Local energies for atoms coupled to cavities on a sawtooth ring of four triangles

The bonds ⟨ij⟩ are 1–2, 1–3, 1–7, 1–8, 2–3, 3–4, 3–5, 4–5, 5–6, 5–7, 6–7, 7–8. N bosonic excitations hop by −Σ t(bᵢ†bⱼ + bⱼ†bᵢ). On sites 2, 4, 6 and 8 a two-level atom holds at most one, at energy δ, and elsewhere a cavity holds any number, at energy 0. Enclose the lowest eigenvalue E₀ for
  (a) N = 2; t = 2; δ = −1
  (b) N = 2; t = 1 on 1–3, 1–7, 3–5, 5–7 and 3 elsewhere; δ = −6

Bounds are rounded outwards (lower ones down, upper ones up). Percentages come from the rounded numbers as printed.

(a) Use the symmetric wavefunction ψ of the N positions, labelled by the sites' occupations. A hop from a site with n bosons then carries a factor n. No off-diagonal element is positive, so by Perron–Frobenius some ground state is nonnegative and has every symmetry. Up to the site permutations (1 3 5 7)(2 4 6 8) and (1 3)(4 8)(5 7), the amplitudes (with their weights) are ψ₁ on 20000000 (4), ψ₂ on 11000000 (16), ψ₃ on 10100000 (8), ψ₄ on 10010000 (16), ψ₅ on 10001000 (4), ψ₆ on 01010000 (8), ψ₇ on 01000100 (4). The weight w counts the configurations that share an amplitude, times N!/Π nᵢ!. H is symmetric for the squared norm Σ wψ², and ⟨H⟩ = Σ wψ(Hψ)/Σ wψ². On the amplitudes, H acts as
  (Hψ)₁ = −8ψ₂ − 8ψ₃
  (Hψ)₂ = −2ψ₁ − 3ψ₂ − 2ψ₃ − 2ψ₄ − 2ψ₆
  (Hψ)₃ = −4ψ₁ − 4ψ₂ − 4ψ₄ − 4ψ₅
  (Hψ)₄ = −2ψ₂ − 2ψ₃ − 3ψ₄ − 2ψ₅ − 2ψ₆ − 2ψ₇
  (Hψ)₅ = −8ψ₃ − 8ψ₄
  (Hψ)₆ = −4ψ₂ − 4ψ₄ − 2ψ₆
  (Hψ)₇ = −8ψ₄ − 2ψ₇
The row sums are −16, −11, −16, −13, −16, −10, −10, so E₀ ≥ −16 (Gershgorin).

For any positive ψ, the lowest level is a weighted average of the entry-by-entry ratios Hψ/ψ, as the overlap of ψ with that nonnegative ground state shows. So the least ratio is a lower bound (Barta), while ⟨H⟩ is an upper bound. ψ = (4, 3, 4, 3, 4, 2, 2) gives Hψ = (−56, −35, −56, −39, −56, −28, −28), with ratios of about −14, −11.67, −14, −13, −14, −14, −14. The least gives E₀ ≥ −14, and ⟨H⟩ = (−896 − 1680 − 1792 − 1872 − 896 − 448 − 224)/(64 + 144 + 128 + 144 + 64 + 32 + 16) = −488/37 ≤ −13.1891.

ψ = (13, 8, 13, 9, 13, 6, 7) gives Hψ = (−168, −106, −172, −121, −176, −80, −86), with ratios of about −12.92, −13.25, −13.23, −13.44, −13.54, −13.33, −12.29. The least gives E₀ ≥ −176/13 ≥ −13.5385, and ⟨H⟩ = (−8736 − 13568 − 17888 − 17424 − 9152 − 3840 − 2408)/(676 + 1024 + 1352 + 1296 + 676 + 288 + 196) ≤ −13.2563.

ψ = (75, 47, 77, 54, 79, 36, 39) gives Hψ = (−992, −625, −1020, −718, −1048, −476, −510), with ratios of about −13.23, −13.30, −13.25, −13.30, −13.27, −13.22, −13.08. The least gives E₀ ≥ −625/47 ≥ −13.2979, and ⟨H⟩ = (−297600 − 470000 − 628320 − 620352 − 331168 − 137088 − 79560)/(22500 + 35344 + 47432 + 46656 + 24964 + 10368 + 6084) ≤ −13.2615.

Hence −13.2979 ≤ E₀ ≤ −13.2615, a gap of 0.32% of the trial energy's depth below the best unsymmetrized configuration (at −2). Numerically (uncertified) E₀ ≈ −13.2617, so the lower bound has over 99% of the slack.

(b) Now
  (Hψ)₁ = −12ψ₂ − 4ψ₃
  (Hψ)₂ = −3ψ₁ − 7ψ₂ − 3ψ₃ − ψ₄ − 3ψ₆
  (Hψ)₃ = −2ψ₁ − 6ψ₂ − 6ψ₄ − 2ψ₅
  (Hψ)₄ = −ψ₂ − 3ψ₃ − 7ψ₄ − 3ψ₅ − 3ψ₆ − 3ψ₇
  (Hψ)₅ = −4ψ₃ − 12ψ₄
  (Hψ)₆ = −6ψ₂ − 6ψ₄ − 12ψ₆
  (Hψ)₇ = −12ψ₄ − 12ψ₇
The row sums are −16, −17, −16, −20, −16, −24, −24, so E₀ ≥ −24.

ψ = (3, 3, 3, 4, 3, 5, 6) gives Hψ = (−48, −58, −54, −82, −60, −102, −120), with ratios of about −16, −19.33, −18, −20.5, −20, −20.4, −20. The least gives E₀ ≥ −41/2 = −20.5, and ⟨H⟩ = (−576 − 2784 − 1296 − 5248 − 720 − 4080 − 2880)/(36 + 144 + 72 + 256 + 36 + 200 + 144) = −2198/111 ≤ −19.8018.

ψ = (4, 5, 5, 8, 6, 10, 12) gives Hψ = (−80, −100, −98, −160, −116, −198, −240), with ratios of about −20, −20, −19.6, −20, −19.33, −19.8, −20. The least gives E₀ ≥ −20, and ⟨H⟩ = (−1280 − 8000 − 3920 − 20480 − 2784 − 15840 − 11520)/(64 + 400 + 200 + 1024 + 144 + 800 + 576) = −7978/401 ≤ −19.8952.

ψ = (29, 36, 36, 58, 43, 71, 88) gives Hψ = (−576, −718, −708, −1156, −840, −1416, −1752), with ratios of about −19.86, −19.94, −19.67, −19.93, −19.53, −19.94, −19.91. The least gives E₀ ≥ −359/18 ≥ −19.9445, and ⟨H⟩ = (−66816 − 413568 − 203904 − 1072768 − 144480 − 804288 − 616704)/(3364 + 20736 + 10368 + 53824 + 7396 + 40328 + 30976) ≤ −19.8963.

Hence −19.9445 ≤ E₀ ≤ −19.8963, a gap of 0.61% of the trial energy's depth below the best unsymmetrized configuration (at −12). Numerically E₀ ≈ −19.8970, so the lower bound has 99% of the slack.